Testing the harmonic approximation for a quadratic potential with a 1/r⁴ core in two dimensions

(a) A particle in two dimensions has H = −∇² + V with V = r²/4 + 1/(4r⁴) (ħ²/2m = 1). E₀ is its lowest energy. Let C be the estimate of E₀ from the harmonic approximation at the minimum of V − 1/(4r²), the effective potential of the reduced radial equation. Prove or refute the claim E₀ ≥ C.
(b) E₀ is its lowest energy with angular momentum ℓ = 1. Let C be the estimate of E₀ from the harmonic approximation at the minimum of V + 3/(4r²), the effective potential of the reduced radial equation. The rest is as in (a).

Bounds are rounded outwards (lower ones down, upper ones up), and in the proof C is rounded towards E₀. Gaps and percentages come from the rounded numbers as printed.

(a) The ground state has no node, so work among radial states. Here ∇²ψ = ψ″ + ψ′/r, with weight r.

With the centrifugal term, r²/4 − 1/(4r²) + 1/(4r⁴) has its least value 1/4 at r = 1, where its second derivative in r is 4. So C = 1/4 + √2 < 1.665.

For real W(r), integrating ‖ψ′ + Wψ‖² by parts gives H = A†A + U, with A = d/dr + W and U = V + div W − W², where div W = W′ + W/r (it is enough to treat ψ that vanish near r = 0). As A†A ≥ 0, E₀ ≥ inf U, and a number lies under U if the difference can be written with no negative term. With W = kr + b/r + a/r², U = (1/4 − k²)r² + 2k − 2bk − 2ak/r − b²/r² − (2ab + a)/r³ + (1/4 − a²)/r⁴, and inf U is largest near a = −0.461, b = −0.519 and k = 0.489. For W = 49r/100 − 13/(25r) − 23/(50r²),
  div W = 49/50 + 23/(50r³) and W² = 2401r²/10000 − 637/1250 − 1127/(2500r) + 169/(625r²) + 299/(625r³) + 529/(2500r⁴)
  U = 99r²/10000 + 931/625 + 1127/(2500r) − 169/(625r²) − 23/(1250r³) + 24/(625r⁴)
  r⁴(U − 42/25) = 99r⁶/10000 − 119r⁴/625 + 1127r³/2500 − 169r²/625 − 23r/1250 + 24/625 = (r − 2/3)²[r(r − 7/3)²(99r/10000 + 297/5000) + (461/10000)(r − 4/3)² + 41r/5000 + 1/225] + r²/5625 + 137r/33750 ≥ 0
so E₀ ≥ 42/25 = 1.68. That exceeds C, so the claim is true here.

Upper bound. The mean energy of any trial state is at least E₀. Take ψ = φ = r^(5/2) e^(−2r), so that ψ′/φ = 5/(2r) − 2. Averaging over the normalized φ², ⟨rⁿ⁺¹⟩/⟨rⁿ⟩ = (n + 7)/4, so ⟨1/r⁴⟩ = 32/45, ⟨1/r²⟩ = 8/15, ⟨1/r⟩ = 2/3 and ⟨r²⟩ = 7/2. Then
  kinetic = ⟨4 − 10/r + 25/(4r²)⟩ = 4 − 20/3 + 10/3 = 2/3
  potential = ⟨r²/4 + 1/(4r⁴)⟩ = 7/8 + 8/45 = 379/360
and E₀ ≤ 2/3 + 379/360 = 619/360 < 1.720.

So 1.680 ≤ E₀ ≤ 1.720, a gap of 3.3% of the zero-point energy (1.22). Numerically (uncertified) E₀ ≈ 1.6968. On the same scale the lower bound misses it by 1.4%, and the upper by 1.9%. C ≈ 1.6642 lies below the numerical E₀ by 2.7% of that scale.

(b) Writing ψ = re^(iθ)f(r) makes f a radial function in 4 dimensions, with ∇²f = f″ + 3f′/r and weight r³.

With the centrifugal term, r²/4 + 3/(4r²) + 1/(4r⁴) has its least value 15/16 at r = √2, where its second derivative in r is 9/4. So C = 15/16 + √(9/8) = 15/16 + 3√2/4 < 1.999.

For real W(r), integrating ‖f′ + Wf‖² by parts gives H = A†A + U, with A = d/dr + W and U = V + div W − W², where div W = W′ + 3W/r (it is enough to treat f that vanish near r = 0). With W = ar, U = (1/4 − a²)r² + 4a + 1/(4r⁴), and inf U is largest near a = 0.493. For W = 49r/100,
  div W = 49/25 and W² = 2401r²/10000
  U = 99r²/10000 + 49/25 + 1/(4r⁴)
  r⁴(U − 1007/500) = 99r⁶/10000 − 27r⁴/500 + 1/4 = (99/10000)r²(r² − 4)² + (63/2500)(r² − 22/7)² + 19/17500 ≥ 0
so E₀ ≥ 1007/500 = 2.014. That exceeds C, so the claim is true here.

Upper bound. Take f = φ = r^(3/5) e^(−3r²/10), so that f′/φ = 3/(5r) − 3r/5. Averaging over the normalized φ², ⟨rⁿ⁺²⟩/⟨rⁿ⟩ = (5n + 26)/6, so ⟨1/r⁴⟩ = 3/8, ⟨1/r²⟩ = 3/8 and ⟨r²⟩ = 13/3. Then
  kinetic = ⟨9r²/25 − 18/25 + 9/(25r²)⟩ = 39/25 − 18/25 + 27/200 = 39/40
  potential = ⟨r²/4 + 1/(4r⁴)⟩ = 13/12 + 3/32 = 113/96
and E₀ ≤ 39/40 + 113/96 = 1033/480 < 2.153.

So 2.014 ≤ E₀ ≤ 2.153, a gap of 8.4% of the height above the bottom of the well (1.66). Numerically (uncertified) E₀ ≈ 2.1325. On the same scale the lower bound misses it by 7.1%, and the upper by 1.2%. C ≈ 1.9982 lies below the numerical E₀ by 8.1% of that scale.